Choosing moments to bound the energy of 1,1′-binaphthyl in the Hubbard model

The molecule is C₂₀H₁₄, with the SMILES c1ccc2c(-c3cccc4ccccc34)cccc2c1. Its 20 carbons, numbered in that order, have one π orbital each, and the 23 bonds are 1–2–…–15, 16–17–18–19–20, 1–20, 4–19, 5–16, 6–15 and 10–15. The Hamiltonian is H = −t Σ hᵢⱼ + U Σ nᵢ↑nᵢ↓, where hᵢⱼ = Σσ (c†ᵢσ cⱼσ + h.c.) hops along a bond. Here t = 1 and U = 6, so energies are in units of t.

E₀ is the lowest energy of this finite lattice model with 20 π electrons. Which of nine families of constraints raise a lower bound on it most?

Bounds are rounded outwards (lower ones down, upper ones up), and in the table of candidates, shares between 1.5% and 2% are rounded down. Unless stated otherwise, gaps and percentages come from the printed numbers.

The Hückel levels are ±2.468, ±2.244, ±1.760, ±1.580, ±1.448, ±1.180, ±1 (twice), ±0.772 and ±0.443, so 20 free electrons close a shell below a gap of 0.886, at a total of −27.79. With the interaction, the best determinant found, which breaks spin symmetry with |n↑ − n↓| up to 0.89, gives E₀ ≤ −7.388, and a matrix-product state of bond dimension 200 gives E₀ ≤ −9.457. Their difference, 2.069, serves as the correlation energy.

A ground state makes the matrix ⟨A†B⟩ positive semidefinite for A, B in any list of operators, and has ⟨A†(Σnᵢ − 20)⟩ = 0, so the least ⟨H⟩ under these conditions is a lower bound. The first list has 1, cᵢσ, nᵢ, nᵢ↑nᵢ↓, cᵢ↑cᵢ↓, the spins Sᵢ and their adjoints. Averaging over spin rotations, particle–hole conjugation and the twofold symmetry of H leaves 465 unknown moments, and the bound is −27.790, which up to rounding is no better than dropping the interaction. No state has the optimal moments found. They make atom 8 empty, single and double with probabilities p₀ = 0.000, p₁ = 1.000 and p₂ = 0.000, for which Cauchy–Schwarz limits √(⟨h₇₈⟩² + ⟨h₈₉⟩²) to √(8p₁)(√p₀ + √p₂) = 0.00, yet they have √(1.242² + 1.425²) = 1.89.

At atom 4 the equations of motion are
  [c₄↑, H] = −c₃↑ − c₅↑ − c₁₉↑ + 6n₄↓c₄↑,
  [n₄↓c₄↑, H] = 6n₄↓c₄↑ − (n₄↓c₃↑ − S⁻₄c₃↓ + c†₃↓c₄↑c₄↓) − (n₄↓c₅↑ − S⁻₄c₅↓ + c†₅↓c₄↑c₄↓) − (n₄↓c₁₉↑ − S⁻₄c₁₉↓ + c†₁₉↓c₄↑c₄↓).
They suggest some of these nine candidates, each taken together with adjoints, spin-rotated images and i ↔ j:
- Hubbard operators: nᵢ↓cᵢ↑ on the 20 atoms
- spin-flip hops: c†ᵢ↑cⱼ↓ on the 23 bonds
- triplet pairs: cᵢ↑cⱼ↑ on the 23 bonds
- spin-dressed electrons: Sᶻᵢcⱼ↑ + S⁻ᵢcⱼ↓ on the 23 bonds
- charge-dressed electrons: nᵢcⱼ↑ on the 23 bonds
- pair-dressed holes: c†ⱼ↓cᵢ↑cᵢ↓ on the 23 bonds
- electron triples: cᵢ↑cᵢ↓cⱼ↑ on the 23 bonds
- spin twists: Sᵢ×Sⱼ on the 23 bonds
- two-site density matrices: ρ ⪰ 0 on the 23 bonds

Each round tries every candidate left. The table gives the share of the remaining gap that it closes, and the best is kept. A row ends when its family is kept, and too large means over 3500 moments. Nothing tried in round 6 reaches 2%, so we stop there. Figures for sets whose bounds aren't printed use unrounded values.

candidate | round 1 | round 2 | round 3 | round 4 | round 5 | round 6
Hubbard operators | 87%
spin-flip hops | <0.1% | 0% | 10% | 3%
triplet pairs | 0% | 0% | 0% | 0% | <0.1% | 0%
spin-dressed electrons | 0% | 49%
charge-dressed electrons | 70% | 19% | 2% | 1.8% | 2%
pair-dressed holes | 52% | 5% | 1% | 1% | 1.7% | too large
electron triples | 0% | 0% | 0% | 0% | 1% | 0.4%
spin twists | 0% | 0% | 22%
two-site density matrices | 38% | 0% | 0% | 1% | 1.5% | 1.6%

round | added | moments | largest block | seconds for the kept set | E₀ ≥ | gap/correlation energy
1 | Hubbard operators | 610 | 20 | 0.4 | −11.856 | 116%
2 | spin-dressed electrons | 1272 | 43 | 1.9 | −10.680 | 59%
3 | spin twists | 1404 | 43 | 2.1 | −10.417 | 46%
4 | spin-flip hops | 1889 | 43 | 4.5 | −10.389 | 45%
5 | charge-dressed electrons | 2977 | 66 | 20 | −10.367 | 44%

The spin-dressed electrons work together with the Hubbard operators: they raise the bound by under 0.001 in round 1, but by 1.176 in round 2. Once the Hubbard operators are in, the gain from charge-dressed electrons falls from 12.820 to 0.463. Leaving one family out of the final set multiplies its gap by 3.2 (Hubbard operators), 2.1 (spin-dressed electrons), 1.15 (spin twists), 1.03 (spin-flip hops) and 1.02 (charge-dressed electrons).

Here are some uncertified moments of the optima found, beside the symmetry-averaged trial state's. Spin correlations are left out where the energy needn't fix them yet.

moment | round 1 | round 2 | round 5 | trial state
⟨n₁↑n₁↓⟩ | 0.061 | 0.062 | 0.065 | 0.063
⟨n₂↑n₂↓⟩ | 0.061 | 0.062 | 0.065 | 0.063
⟨n₃↑n₃↓⟩ | 0.058 | 0.061 | 0.064 | 0.063
⟨n₄↑n₄↓⟩ | 0.075 | 0.077 | 0.081 | 0.081
⟨n₅↑n₅↓⟩ | 0.074 | 0.076 | 0.080 | 0.077
⟨n₇↑n₇↓⟩ | 0.058 | 0.061 | 0.064 | 0.063
⟨n₈↑n₈↓⟩ | 0.062 | 0.063 | 0.065 | 0.063
⟨h₁₂⟩ | 0.895 | 0.837 | 0.825 | 0.748
⟨h₁,₂₀⟩ | 0.913 | 0.883 | 0.902 | 0.886
⟨h₂₃⟩ | 0.911 | 0.879 | 0.895 | 0.884
⟨h₃₄⟩ | 0.838 | 0.807 | 0.797 | 0.712
⟨h₄₅⟩ | 0.767 | 0.731 | 0.731 | 0.675
⟨h₄,₁₉⟩ | 0.774 | 0.715 | 0.737 | 0.743
⟨h₅₆⟩ | 0.751 | 0.674 | 0.673 | 0.529
⟨S₁·S₂⟩ | – | −0.433 | −0.362 | −0.332
⟨S₁·S₂₀⟩ | – | −0.469 | −0.424 | −0.442
⟨S₂·S₃⟩ | – | −0.467 | −0.419 | −0.440
⟨S₃·S₄⟩ | – | −0.408 | −0.333 | −0.292
⟨S₄·S₅⟩ | – | −0.353 | −0.274 | −0.255
⟨S₄·S₁₉⟩ | – | −0.323 | −0.264 | −0.294

With the multipliers checked in interval arithmetic, the families kept give −10.367 ≤ E₀ ≤ −9.457. For other values of U, here is the bracket with the first list and Hubbard operators, and the share of it that one more family closes.

U | 1 | 2 | 4 | 8 | 16
E₀ ≤ | −23.106 | −19.078 | −13.060 | −7.324 | −3.796
E₀ ≥ | −23.346 | −19.882 | −15.011 | −9.702 | −5.453
spin-flip hops | 0% | 0% | 0% | 0% | 0%
triplet pairs | 0% | 0% | 0% | 0% | 0%
spin-dressed electrons | 50% | 53% | 50% | 50% | 54%
charge-dressed electrons | 23% | 22% | 20% | 19% | 16%
pair-dressed holes | 9% | 8% | 6% | 4% | 2%
electron triples | 0% | 0% | 0% | 0% | 0%
spin twists | 0% | 0% | 0% | 0% | 0%
two-site density matrices | 0% | 0% | 0% | 0% | 0%